Cluster expansion of a lattice gas on the pyrochlore lattice: how to share the energy among clusters

The infinite pyrochlore lattice has sites (0,0,0), (1,1,0), (1,0,1), (0,1,1), repeated with periods (2,2,0), (2,0,2) and (0,2,2), with metric R² = x² + y² + z². Each site has an occupation n = 0 or 1, and H = Σ V nᵢnⱼ + Σ W nᵢnⱼnₖ + Σ Y nᵢnⱼnₖnₗ − Σ μ nᵢ, counting each pair once, with couplings labelled by symmetry class. W acts on every image of the equilateral triangle (0,0,0), (1,1,0), (1,0,1) (2 per site). Y acts on every image of the regular tetrahedron (0,0,0), (1,1,0), (1,0,1), (0,1,1) (1/2 per site).

class | R² | example | pairs per site
1 | 2 | (0,0,0) to (1,1,0) | 3

Bound the ground-state energy per site, E₀, for (V₁, W, Y, μ) = (4, 1, 1, 13), (3, 1, −1, 15) and (6, 2, −3, 12).

Lower bounds given as decimals are rounded down. Gaps come from the printed bounds.

With spatial averages θ = ⟨n⟩, P = ⟨nᵢnⱼ⟩, T = ⟨nᵢnⱼnₖ⟩ and U = ⟨nᵢnⱼnₖnₗ⟩, the energy per site is E = 3V₁P₁ + 2WT + (1/2)YU − μθ. If a cluster's energy ε averages to E over its symmetry images, then E₀ ≥ min ε. Equal shares divide each coefficient by the number of such terms in the cluster. Optimized shares, from a linear program, move weight between terms that are congruent under the lattice's symmetries. Consistent marginals also allow differences of congruent products that are not in H, which average to zero too. Every bound is checked exactly on all states. The clusters need not be nested, and a site's letter also stands for its value.

sites | cluster | terms in θ, P₁, T, U | states up to symmetry
4 | a (0,0,0), b (1,1,0), c (1,0,1), d (0,1,1) | 4, 6, 4, 1 | 5
7 | a (2,1,−1), b (1,2,−1), c (0,0,0), d (1,1,0), e (2,2,0), f (1,0,1), g (0,1,1) | 7, 12, 8, 2 | 26
8 | a (0,0,0), b (1,1,0), c (2,2,0), d (3,3,0), e (1,0,1), f (0,1,1), g (3,2,1), k (2,3,1) | 8, 13, 8, 2 | 88
10 | a (2,1,−1), b (1,2,−1), c (0,0,0), d (1,1,0), e (2,2,0), f (2,−1,1), g (1,0,1), k (0,1,1), l (1,−1,2), m (2,0,2) | 10, 18, 12, 3 | 312
12 | a (0,−1,−1), b (−1,0,−1), c (2,1,−1), d (1,2,−1), e (−1,−1,0), f (0,0,0), g (1,1,0), k (2,2,0), l (2,−1,1), m (1,0,1), o (1,−1,2), p (2,0,2) | 12, 21, 13, 3 | 752

The 4-site cluster can be checked by hand. The table below lists its states up to symmetry, with their sums of the terms in θ, P₁, T, U, and their energies.
For (4, 1, 1, 13), equal shares for (θ, P₁, T, U) are (−13/4, 2, 1/2, 1/2), which gives ε₁ ≥ −9/2.
For (3, 1, −1, 15), equal shares are (−15/4, 3/2, 1/2, −1/2), which gives ε₂ ≥ −25/4.
For (6, 2, −3, 12), equal shares are (−3, 3, 1, −3/2), which gives ε₃ ≥ −3.

abcd | sums of its terms | 4ε₁ | 4ε₂ | 2ε₃
0000 | 0, 0, 0, 0 | 0 | 0 | 0
0001 | 1, 0, 0, 0 | −13 | −15 | −6
0011 | 2, 1, 0, 0 | −18 | −24 | −6
0111 | 3, 3, 1, 0 | −13 | −25 | 2
1111 | 4, 6, 4, 1 | 6 | −18 | 17

For (4, 1, 1, 13), take particles only where z ≡ 0 mod 2 (4-site cell, space group Imma). Its moments (θ, P₁, T, U) are (1/2, 1/6, 0, 0), so E₀ ≤ −9/2. The table gives a lowest state of each cluster under equal shares, and its lower bounds. Gaps, in brackets, are relative to the ordering energy (a uniformly random configuration’s energy minus this one’s), −103/32 + 9/2 = 41/32. Consistent marginals gain nothing over optimized shares on these clusters. An entry “same” repeats the bound to its left.

sites | lowest state | equal | optimized
4 | 0011 | −9/2 | same
7 | 0100111 | −38/7 (72%) | −9/2
8 | 00001111 | −121/26 (12%) | −9/2
10 | 0110100111 | −29/5 (101%) | −9/2
12 | 000111010011 | −67/14 (22%) | −9/2

So E₀ = −9/2. On 7 sites equal shares pick 0100111, which, averaged over the cluster's symmetries, gives ⟨ad⟩ = 0 but ⟨ab⟩ = 1/3, although these are congruent.

For (3, 1, −1, 15), take vacancies only where x − y + z ≡ 2 mod 4 (4-site cell, space group R-3m). Its moments are (3/4, 1/2, 1/4, 0), so E₀ ≤ −25/4. Gaps, in brackets, are relative to the ordering energy, −161/32 + 25/4 = 39/32. Consistent marginals gain nothing over optimized shares on these clusters.

sites | lowest state | equal | optimized
4 | 0111 | −25/4 | same
7 | 1110111 | −55/7 (132%) | −25/4
8 | 01011111 | −343/52 (28%) | −25/4
10 | 1110110111 | −49/6 (157%) | −25/4
12 | 011111011011 | −6.932 (56%) | −25/4

So E₀ = −25/4. On 7 sites equal shares pick 1110111, which gives ⟨d⟩ = 0 but ⟨a⟩ = 1.

For (6, 2, −3, 12), take the structure found for (4, 1, 1, 13). Its moments are (1/2, 1/6, 0, 0), so E₀ ≤ −3. Gaps, in brackets, are relative to the ordering energy, −35/32 + 3 = 61/32. Consistent marginals gain nothing over optimized shares on these clusters.

sites | lowest state | equal | optimized
4 | 0001 | −3 | same
7 | 0100111 | −27/7 (45%) | −3
8 | 00001111 | −42/13 (12%) | −3
10 | 0110100111 | −21/5 (63%) | −3
12 | 000111010011 | −24/7 (22%) | −3

So E₀ = −3.

The linear programs for the two largest clusters took 0.1 s on 10 sites and 0.3 s on 12 sites.